Seven quantum particles joined as a network of 8 bonds: bounds from springs

Seven distinguishable particles of mass 1 move in the two-dimensional continuum at zero total momentum. They are bonded along 12, 13, 23, 25, 34, 46, 56, 57, and H = Σpᵢ²/2mᵢ + Σ_bonds v(r), with ħ = 1. Bound the ground-state energy E for v = −1/√r and v = r^(3/2).

Bounds are rounded outwards (lower ones down, upper ones up), and the constants in their formulas in the safe direction. Percentages come from the printed numbers.

If the kinetic energy is at least Σap², with each p conjugate to its bond, then E is at least the sum of the lowest levels e(a) of ap² + v. The naive split divides each particle's 1/2m equally among its bonds. Any springs kr²/2 on the bonds give a split that wastes nothing: if their ground state has ⟨r²⟩ = D on a bond, then a = kD²/2 and p = Σₗ⟨rₗ·r⟩pₗ/⟨r²⟩ (optimized Hall–Post). In the tables D, a and e are rounded down in turn, and sums count each bond of a row. For k = 1 the normal modes' z = ω² solve z⁶ − 16z⁵ + 100z⁴ − 308z³ + 484z² − 360z + 98 = 0, and are 0.649, 1.09, 2.24, 3.15, 4.20, 4.67, so Σω = ΣD ≈ 9.332.
bonds | naive a | D | a
12 | 1/4 + 1/6 = 5/12 | 1.109000 | 0.614940
13 | 1/4 + 1/6 = 5/12 | 1.110953 | 0.617108
23 | 1/6 + 1/6 = 1/3 | 1.043278 | 0.544214
25 | 1/6 + 1/6 = 1/3 | 1.147433 | 0.658301
34 | 1/6 + 1/4 = 5/12 | 1.189187 | 0.707082
46 | 1/4 + 1/4 = 1/2 | 1.220397 | 0.744684
56 | 1/6 + 1/4 = 5/12 | 1.187233 | 0.704761
57 | 1/6 + 1/2 = 2/3 | 1.324552 | 0.877219

For v = −1/√r, scaling gives e(a) ≥ −0.645655/a^(1/3). The best springs obey k ∝ 1/D^(5/4), solved by iteration (0.06 s) and rounded.
bond | naive e | e at k = 1 | tuned k | D | a | e
12 | −0.8645 | −0.75926 | 0.92 | 1.15626 | 0.61499 | −0.75924
13 | −0.8645 | −0.75837 | 0.91 | 1.16196 | 0.61431 | −0.75952
23 | −0.9312 | −0.79082 | 1 | 1.07847 | 0.58154 | −0.77353
25 | −0.9312 | −0.74221 | 0.8 | 1.28877 | 0.66437 | −0.73995
34 | −0.8645 | −0.72474 | 0.75 | 1.36127 | 0.69489 | −0.72895
46 | −0.8135 | −0.71233 | 0.69 | 1.45051 | 0.72587 | −0.71843
56 | −0.8645 | −0.72553 | 0.73 | 1.39038 | 0.70560 | −0.72524
57 | −0.7391 | −0.67448 | 0.53 | 1.79572 | 0.85452 | −0.68040
Summing over bonds gives E ≥ −6.8730 (naive), −5.88774 (k = 1) and −5.88526 (tuned k). Parabolas α + 0.122 kr²/2 that touch v lie above it, so envelope theory gives Σα + Σω ≤ −7.1774 + 8.2192 × √0.122, and E ≤ −4.3065. A Gaussian with variances sD has ⟨H⟩ ≤ 2.0548/s − 7.6965/s^(1/4), so E ≤ −5.6473 at s = 1.09. Write it as exp(−ρ²/4s). Any function of this hyperradius ρ sees at most −0.68494∇² − 13.940/√ρ in 12 dimensions, the operator that reproduces those terms, so E ≤ −5.6928.
Thus −5.88526 ≤ E ≤ −5.6928. Relative to the best upper bound, the three splits fall short by 21%, 3.4% and 3.4%, and the envelope misses by 24%. Tuning the springs closes 1% of the gap left at k = 1.

For v = r^(3/2), scaling gives e(a) ≥ 1.88446 a^(3/7). The best springs obey k ∝ 1/D^(1/4), solved by iteration (0.08 s) and rounded.
bond | naive e | e at k = 1 | tuned k | D | a | e
12 | 1.294 | 1.529983 | 0.98 | 1.119180 | 0.613756 | 1.528720
13 | 1.294 | 1.532292 | 0.98 | 1.121343 | 0.616130 | 1.531251
23 | 1.176 | 1.451928 | 1 | 1.049296 | 0.550511 | 1.459105
25 | 1.176 | 1.575320 | 0.97 | 1.164746 | 0.657967 | 1.574977
34 | 1.294 | 1.624328 | 0.96 | 1.211379 | 0.704370 | 1.621655
46 | 1.400 | 1.660801 | 0.96 | 1.244298 | 0.743173 | 1.659356
56 | 1.294 | 1.622041 | 0.97 | 1.206564 | 0.706061 | 1.623323
57 | 1.583 | 1.781577 | 0.94 | 1.364713 | 0.875347 | 1.779946
Summing over bonds gives E ≥ 10.511 (naive), 12.778270 (k = 1) and 12.778333 (tuned k). Parabolas α + 1.57 kr²/2 that touch v lie above it, so envelope theory gives Σα + Σω ≤ 1.915 + 9.186 × √1.57, and E ≤ 13.426. A Gaussian with variances sD has ⟨H⟩ ≤ 2.29637/s + 14.0385 s^(3/4), so E ≤ 12.7917 at s = 0.419. Functions of its hyperradius see at most −0.765457∇² + 2.21117 ρ^(3/2) in 12 dimensions, so E ≤ 12.7883.
Thus 12.778333 ≤ E ≤ 12.7883. Relative to the best upper bound, the three splits fall short by 18%, 0.078% and 0.078%, and the envelope misses by 5.0%. Tuning the springs closes under 1% of the gap left at k = 1.